A particle in a floor plan of ten rectangles

· · A B · ·
C D E F G H
I J · · · ·

The columns are 1, 2, 2, 1, 4 and 1 wide, and the rows, from the top, 1, 2 and 4 high. Bound the lowest eigenvalue λ of the continuum −∇² in the lettered region, with ψ = 0 on its walls. Then bound the probabilities of some well-occupied rectangles.

Bounds, including those on probabilities, are rounded outwards (lower ones down, upper ones up). Gaps and the probabilities' ranges come from the printed bounds.

Enlarging the region lowers λ, so the enclosing 11×7 box gives λ ≥ π²(1/121 + 1/49) ≥ 0.2829. Rounding it into a disc of the same area 37 also lowers it (Faber–Krahn), so λ ≥ 2.4048²π/37 ≥ 0.4910. Along a wall-to-wall chord of length ℓ, the kinetic energy is at least π²/ℓ² per unit probability. Summed over the axis-parallel chords through a point, 1/ℓ² is 1/121 + 1/36 = 157/4356 in C and D; 1/121 + 1/9 = 130/1089 in E and F; 1/36 + 1/9 = 5/36 in I and J; 1/9 + 1/9 = 2/9 in A and B; 1/121 + 1/4 = 125/484 in G and H. So λ ≥ 157π²/4356 ≥ 0.3557.

The inscribed 3×6 rectangle CDIJ gives λ ≤ 5π²/36 ≤ 1.371. A better trial state mixes the normalized ground states of two rectangles, each extended by zero: u₁ on CDIJ (3×6, level 1.371) and u₂ on CDEFGH (11×2, level 2.549). Where they overlap, (∫uᵢuⱼ, ∫∇uᵢ·∇uⱼ) is (0.0972, 0.0346) for u₁u₂. These are rounded to the safe side, and ψ = 10u₁ + u₂ has ∫ψ² ≥ 102.944 and ∫|∇ψ|² ≤ 140.341, so λ ≤ 1.364.

Hersch's method gives each shared edge its own number p, and adds p∫ψ² over that edge to the energy on one side and −p∫ψ² on the other, which changes nothing in total. Each rectangle then separates into intervals with these Robin coefficients at their ends (∞ at walls), and λ is at least the lowest rectangle's level. The table gives each interval's two coefficients and its ground state, with rounded constants and coordinates measured within the rectangle, and adds up the exact levels, each rounded down.

rectangle | x ends: ground state | y ends: ground state | level ≥
A | (∞, 0.93): sin(1.13x) | (−1.02, ∞): sinh(0.245(1−y)) | 1.276 − 0.061 = 1.215
B | (−0.93, ∞): sin(0.455(1−x)) | (−0.64, ∞): sin(1.00(1−y)) | 0.207 + 1.005 = 1.212
C | (∞, −0.72): sin(0.891x) | (−0.19, ∞): sin(0.641(2−y)) | 0.794 + 0.411 = 1.205
D | (0.72, 0.38): cos(0.669x − 0.82) | (0.14, ∞): sin(0.866(2−y)) | 0.447 + 0.749 = 1.196
E | (−0.38, 0.48): sinh(0.353(2−x) + 0.94) | (∞, 1.02): sin(1.15y) | −0.125 + 1.319 = 1.194
F | (−0.48, 1.12): sin(0.290(1−x) + 0.25) | (∞, 0.64): sin(1.06y) | 0.084 + 1.118 = 1.202
G | (−1.12, 1.39): sinh(1.12(4−x) + 1.1) | (∞, ∞): sin(πy/2) | −1.255 + 2.467 = 1.212
H | (−1.39, ∞): sinh(1.12(1−x)) | (∞, ∞): sin(πy/2) | −1.266 + 2.467 = 1.201
I | (∞, −0.65): sin(0.990x) | (∞, 0.19): sin(0.486y) | 0.979 + 0.236 = 1.215
J | (0.65, ∞): sin(1.06(2−x)) | (∞, −0.14): sin(0.275y) | 1.124 + 0.075 = 1.199

Hence λ ≥ 1.194, set by E. Subdividing tightens this. Each row below uses the optimal p on its grid for the lower bound, and Rayleigh–Ritz with piecewise biquadratic functions for the upper one. Graded parts grow as 1:3:5:… from both ends.

parts per side | numbers p | functions | lower | upper | gap/upper | time
1 | 11 | 23 | 1.200 | 1.321 | 9.2% | 8 ms
2 equal | 62 | 125 | 1.255 | 1.307 | 4.0% | 20 ms
4 equal | 284 | 569 | 1.280 | 1.303 | 1.8% | 30 ms
8 equal | 1208 | 2417 | 1.2920 | 1.3011 | 0.70% | 0.1 s
8 graded | 1208 | 2417 | 1.2957 | 1.3004 | 0.36% | 0.1 s
16 graded | 4976 | 9953 | 1.2988 | 1.3002 | 0.11% | 0.5 s

The certificate's 1.194 closes 87% of the gap between Faber–Krahn's 0.4910 and the upper bound 1.3002.

Add a potential ±v where the ground state has probability P. As a trial state it gives λ(±v) ≤ λ ± vP, so with λ ≤ 1.3002, Hersch's lower bounds on λ(+v) and λ(−v) confine P.

place | v | λ(+v) ≥ | λ(−v) ≥ | proved range of P | best trial state
J | 0.1 | 1.3497 | 1.2425 | 49.5% to 57.7% | 54.0%
D | 0.1 | 1.3214 | 1.2720 | 21.2% to 28.2% | 24.5%
I | 0.2 | 1.3218 | 1.2719 | 10.8% to 14.2% | 12.6%
C | 0.5 | 1.3167 | 1.2751 | 3.3% to 5.1% | 4.1%